How low can the lattice energy of rigid-ion LaOCl be, over all crystal structures?

Ions are modelled as classical hard spheres with central point charges: La³⁺ of radius 1.15 Å, O²⁻ of radius 1.4 Å and Cl⁻ of radius 1.8 Å. Two ions that don't overlap have the energy Z_i Z_j/r, with r in Å, so the unit is e²/(4πε₀ Å), about 14.4 eV. The radii only define a model, which needn't reproduce a real compound. Bound E₀, the infimum of the Ewald energy per formula unit over all periodic arrangements with the composition LaOCl, at any density and with any cell.

Bounds are rounded outwards (lower ones down, upper ones up), and the separate crystals' energies up. Gaps come from the printed bounds, as does the final percentage saved, which is rounded up.

Onsager spreads each charge over its ion's surface. By Newton's theorem no pair energy changes, and the total with the self-energies Z²/(2R) is a nonnegative field energy. So E₀ ≥ −(9/1.15 + 4/1.4 + 1/1.8)/2 ≈ −(7.8261 + 2.8571 + 0.5556)/2 ≥ −5.62. Shells of like sign may overlap, since that only lowers their repulsion. So the cations' shells can grow by δ if the anions' shrink by δ. The best δ solves 9/(1.15 + δ)² = 4/(1.4 − δ)² + 1/(1.8 − δ)², and δ = 0.34 gives E₀ ≥ −(9/1.49 + 4/1.06 + 1/1.46)/2 ≈ −(6.0403 + 3.7736 + 0.6849)/2 ≥ −5.250.

The contact distances are La–La 2.3, La–O 2.55, La–Cl 2.95, O–O 2.8, O–Cl 3.2, Cl–Cl 3.6, and the radius ratios are 0.82 and 0.64. Each structure type (or its antitype) below has its free parameters tuned within a range and is shrunk until ions touch. Only the nearest shells are listed.
type | O around La | Cl around La | touching, to 0.5% | volume (Å³) | E, at most
PbFCl (c/a = 1.4) | 4 at 2.55, 8 at 5.24 | 1 at 2.95, 5 at 3.45 | La–O, La–Cl | 67.0 | −4.325
half-Heusler | 4 at 2.95, 12 at 5.65 | 4 at 2.95, 12 at 5.65 | La–Cl | 79.1 | −3.971
The first is P4/nmm (origin choice 1) with a = 4.575 and c/a = 1.4, La at (0, 1/2, 0.176), O at (0, 0, 0), Cl at (0, 1/2, 0.637). Separate crystals, (1/3) La₂O₃ (corundum type, −9.814 each) + (1/3) LaCl₃ (ReO₃ type, −3.035 each), give −4.283.
The PbFCl type lies 0.925 above the better smearing bound. No shells overlap in it, so all of that is field energy.

More generally, replace each pair energy by a smooth h_ij(r) that is no larger beyond contact. If the matrix of Fourier transforms ĥ_ij(k) is positive semidefinite, the sum of h over all pairs and self-pairs is a sum of squares over k, so E₀ ≥ −[h_LaLa(0) + h_OO(0) + h_ClCl(0)]/2. A semidefinite program takes h_ij as a Gaussian-smoothed pair energy plus a polynomial in r² times a Gaussian, and interval arithmetic verifies it. Its dual is the relaxed optimum, a set of neighbour shells (uncertified, and counted only above 0.02 neighbours) that no crystal need have. Gaps are relative to the best lattice energy found.
method | O touching La | Cl touching La | h_LaLa(0), h_OO(0), h_ClCl(0) | lower bound | gap | seconds (per Gaussian width)
ionic radii | – | – | 7.826, 2.857, 0.556 | −5.62 | 30% | –
shifted radii | – | – | 6.040, 3.774, 0.685 | −5.250 | 21% | –
degree 3 | 8.07 | 2.5 | 5.717, 3.301, 0.602 | −4.810 | 11% | 1.3
degree 7 | 7.18 | 2.56 | 5.4989, 3.3105, 0.6029 | −4.707 | 8.8% | 2.0
degree 15 | 7.1 | 2.57 | 5.482, 3.310, 0.603 | −4.698 | 8.6% | 4.8
degree 23 | 7.09 | 2.57 | 5.4822, 3.3093, 0.6028 | −4.698 | 8.6% | 7.2
So −4.698 ≤ E₀ ≤ −4.325.

nearest shells | relaxed optimum | PbFCl type
La around La | 11.9 at 3.79, 7.08 at 5.35 | 4 at 3.94, 4 at 4.57
O around La | 7.09 at 2.55, 18.5 at 4.82 | 4 at 2.55, 8 at 5.24
Cl around La | 2.57 at 2.95, 6.52 at 5.35 | 1 at 2.95, 5 at 3.45
O around O | 8.01 at 2.81, 16.3 at 4.42 | 4 at 3.23, 4 at 4.57
Cl around O | 3.31 at 3.32, 6.33 at 4.92 | 4 at 3.26, 4 at 4.68
Cl around Cl | 0.81 at 6.45, 4.87 at 7.66 | 4 at 3.68, 4 at 4.57
Without the hard cores between like charges, the gap grows by less than a hundredth of itself.

So forming LaOCl from the separate crystals above can save at most 9.7% of their lattice energy.